Consistent marginals for the spin-(1, ½) XX chain with off-diagonal exchange

Each cell n ∈ ℤ has spins aₙ and bₙ of lengths 1 and ½ (ħ = 1), and

H = Σₙ [aˣₙbˣₙ + aʸₙbʸₙ + bˣₙaˣₙ₊₁ + bʸₙaʸₙ₊₁ + 0.25 (aᶻₙbˣₙ + aˣₙbᶻₙ + bᶻₙaˣₙ₊₁ + bˣₙaᶻₙ₊₁)].

Bound the ground-state energy per cell, e, by requiring a cluster's density matrix to look translation invariant.

Gaps and percentages come from the printed, rounded numbers, unless stated otherwise.

On the consecutive sites a₁, b₁, a₂, b₂, a₃ (written a₁…a₃), sharing each term equally among its copies gives

K = (1/2) (aˣ₁bˣ₁ + aʸ₁bʸ₁ + aˣ₂bˣ₂ + aʸ₂bʸ₂ + bˣ₁aˣ₂ + bʸ₁aʸ₂ + bˣ₂aˣ₃ + bʸ₂aʸ₃) + (1/8) (aᶻ₁bˣ₁ + aˣ₁bᶻ₁ + aᶻ₂bˣ₂ + aˣ₂bᶻ₂ + bᶻ₁aˣ₂ + bˣ₁aᶻ₂ + bᶻ₂aˣ₃ + bˣ₂aᶻ₃),

whose translates add up to H. The lowest of the 108 levels of K is −1.226401. So e ≥ −1.22641 (bounds are verified and rounded outwards). Averaged over translations, the true state has the same reduced density matrix (marginal) on a₁b₁a₂ and a₂b₂a₃, and minimizing ⟨K⟩ under that condition raises the bound to −1.21740. To see what matters, each row below requires one more operator to have the same mean on all its copies in the cluster. Each was picked for its gain and simplicity, from up to 13 tried at that step. Any last rows that gained almost nothing are left out.

operator | copies' means in the previous optimal density matrix | e ≥ | part of the full gain so far | lost if only this row is dropped (from unrounded values)
aˣₙbˣₙ + aʸₙbʸₙ | −0.618, −0.559 | −1.22233 | 45% | 2%
(aᶻₙ)² | 0.413, 0.477, 0.412 | −1.22067 | 64% | 15%
aᶻₙbˣₙ + aˣₙbᶻₙ | −0.135, −0.088 | −1.21862 | 86% | 6%
bᶻₙaˣₙ₊₁ + bˣₙaᶻₙ₊₁ | −0.093, −0.114 | −1.21830 | 90% | 6%
(aˣₙ)² | 0.828, 0.811, 0.825 | −1.21804 | 93% | 3%
bˣₙaˣₙ₊₁ + bʸₙaʸₙ₊₁ | −0.578, −0.581 | −1.21786 | 95% | 2%

The multipliers of these conditions add terms that cancel between translates. Rounded, they give the certificate

K′ = 0.4 (aˣ₁bˣ₁ + aʸ₁bʸ₁) + 0.6 (aˣ₂bˣ₂ + aʸ₂bʸ₂) + 0.6 (bˣ₁aˣ₂ + bʸ₁aʸ₂) + 0.4 (bˣ₂aˣ₃ + bʸ₂aʸ₃) + 0.06 (aᶻ₁bˣ₁ + aˣ₁bᶻ₁) + 0.19 (aᶻ₂bˣ₂ + aˣ₂bᶻ₂) + 0.2 (bᶻ₁aˣ₂ + bˣ₁aᶻ₂) + 0.05 (bᶻ₂aˣ₃ + bˣ₂aᶻ₃) − 0.02 (aᶻ₁)² + 0.04 (aᶻ₂)² − 0.02 (aᶻ₃)² + 0.02 (aˣ₁)² − 0.04 (aˣ₂)² + 0.02 (aˣ₃)².

The lowest of the 108 levels of K′ is −1.21807. So e ≥ −1.21807. The last row's −1.21786 uses the multipliers before rounding, and the full −1.21740 uses all the conditions, in separate certificates.

Matrix-product states of bond dimension χ give e ≤ −1.182 (χ = 2) and −1.187 (χ = 4 to 32). The best product state found has −1.059, so the correlation energy is about 0.128. The table's three lower bounds impose no condition, equal means for the terms of H, and equal marginals. The gap from the third to −1.187 is given relative to the correlation energy.

best cluster tried of each length | states | no condition | terms of H | marginals | gap | time
a₁b₁a₂ | 18 | −1.249 | −1.249 | −1.249 | 48% | 0.01 s
a₁…b₂ | 36 | −1.270 | −1.249 | −1.248 | 48% | 0.02 s
a₁…a₃ | 108 | −1.22641 | −1.221 | −1.21740 | 24% | 0.1 s
a₁…b₃ | 216 | −1.230 | −1.208 | −1.206 | 15% | 0.8 s

Hence −1.206 ≤ e ≤ −1.187. The lower bound comes from the marginals on a₁…b₃, by a separate certificate that is not printed. On a₁…b₃, operators outside H close 10% of the gap left at −1.208.

uncertified mean | optimum on 5 spins | on 6 | trial state
aˣₙbˣₙ + aʸₙbʸₙ | −0.584 | −0.574 | −0.562
bˣₙaˣₙ₊₁ + bʸₙaʸₙ₊₁ | −0.584 | −0.580 | −0.562
aᶻₙbˣₙ + aˣₙbᶻₙ | −0.099 | −0.103 | −0.129
bᶻₙaˣₙ₊₁ + bˣₙaᶻₙ₊₁ | −0.099 | −0.102 | −0.129
(aᶻₙ)² | 0.455 | 0.465 | 0.485
(aˣₙ)² | 0.806 | 0.812 | 0.872

The optimum has entropy under 0.01 bits on a₁…a₃ but 1.55 on a₁b₁a₂, a drop that no translation-invariant state can have. On a₁…b₃ the drop is 0.65 bits.

With coefficient g on O = aᶻₙbˣₙ + aˣₙbᶻₙ + bᶻₙaˣₙ₊₁ + bˣₙaᶻₙ₊₁, equal marginals within a₁…a₃ and freshly optimized trial states with χ ≤ 16 give:

g | e ≥ | e ≤ | product state | gap | ⟨O⟩ at the optimum | in the trial state
0.125 | −1.200 | −1.164 | −1.015 | 24% | −0.092 | −0.117
0.25 | −1.21740 | −1.187 | −1.059 | 24% | −0.198 | −0.258
0.375 | −1.250 | −1.228 | −1.125 | 21% | −0.323 | −0.395
0.5 | −1.299 | −1.285 | −1.207 | 18% | −0.458 | −0.517
0.75 | −1.4430 | −1.4397 | −1.4014 | 8.6% | −0.682 | −0.702